Free energy of the three-level solid-on-solid model on the king's-move lattice

The infinite king's-move lattice has a site at each integer (x,y). Bonds join sites that differ by (1,0), (0,1), (1,−1) or (1,1). Each site has a height h = 0 to 2, with steps gᵢⱼ = |hᵢ − hⱼ|, and eᵢ is 1 at either wall (h = 0 or 2) and 0 between them. The Boltzmann weight has a factor (2/3)^gᵢⱼ for each bond and (3/2)^eᵢ for each site. Bound κ = lim Z^(1/N), where Z sums these weights on a rectangle of N sites with free boundaries. The free energy per site is −kT ln κ.

Bounds are rounded outwards (lower ones down, upper ones up), and the gaps between them come from the printed numbers.

Let λₙ and μₙ be the growth factors of Z per row on an open strip and on a cylinder, with rows of n sites. Building Z column by column instead uses a matrix S that is symmetric, because the weights are mirror symmetric. Rayleigh's principle for S, with half of a strip as trial vector, gives κ^(n−m) ≥ λₙ/λₘ for odd m < n, and tr Sⁿ gives κⁿ ≤ μₙ for even n (Calkin–Wilf).

Each growth factor is the top eigenvalue of a transfer matrix T. Rows equivalent under spatial symmetry or exchanging 0 with 2 form one class. Entry (i, j) sums the weights of all rows of class j that can follow one of class i.

Strip of 1, on 0, 1: 6T = [13 4; 12 6], so λ₁ = (19 + √241)/12 ≈ 2.8770.
Strip of 2, on 00, 01, 02, 11: 2916T = [6817 3104 1152 576; 3492 3744 1152 1296; 2592 2304 1152 576; 2592 5184 1152 2916] maps (30, 24, 16, 29) to (314142, 250632, 168192, 305172), so 250632/24 ≤ 2916λ₂ ≤ 305172/29. Numerically, λ₂ ≈ 3.5910.
Cylinder of 2, joined both ways round, on 00, 01, 02, 11: 236196T = [535537 101504 18432 20736; 171288 128736 19968 69984; 93312 59904 24832 20736; 93312 186624 18432 236196] maps (22, 10, 5, 11) to (13117110, 5925360, 3004160, 6609420), so 5925360/10 ≤ 236196μ₂ ≤ 6609420/11. Numerically, μ₂ ≈ 2.5238.

Each eigenvalue lies between a Rayleigh quotient and the largest ratio (Tv)ᵢ/vᵢ of a positive vector (Collatz–Wielandt), and what follows uses those enclosures unrounded, or the exact values. The table takes the best m, and gives the least gap so far in ln κ over the estimated entropy, Δ ≈ 0.17 per site.
n | m | κ ≥ | κ ≤ | gap/Δ | time
2 | 1 | 1.2481 | 1.5887 | 142% | <0.01 s
3 | 1 | 1.3131 | – | 112% | <0.01 s
4 | 3 | 1.4699 | 1.5506 | 31% | <0.01 s
5 | 3 | 1.4948 | – | 22% | <0.01 s
6 | 5 | 1.5399 | 1.5496 | 3.7% | 0.01 s
7 | 5 | 1.5431 | – | 2.5% | <0.01 s
8 | 7 | 1.54849 | 1.54946 | 0.37% | 0.1 s
9 | 7 | 1.54882 | – | 0.24% | 0.1 s
10 | 9 | 1.549352 | 1.549451 | 0.038% | 1 s
11 | 9 | 1.549385 | – | 0.025% | 1 s
12 | 11 | 1.549440 | 1.549451 | 0.0042% | 14 s

The trial vector may also weight the states 0, 1, 2 along each side of the strip: (0, 1, 3) lifts √(λ₃/λ₁) from 1.3131 to 1.5475, and (1, 0, 0) lifts √(λ₅/λ₃) from 1.49487 to 1.54876.

Altogether 0.4378935 ≤ ln κ ≤ 0.4379007. With all weights raised to the powers 1 ∓ 0.01, μ₁₂ gives κ ≤ 1.545381 and κ ≤ 1.553635. As ln κ is convex in that power, chords to κ ≥ 1.549440 bound its slope, the mean log weight per site: 0.2623 ≤ ⟨ln w⟩ ≤ 0.2704. So the entropy has 0.1674 ≤ ln κ − ⟨ln w⟩ ≤ 0.1757.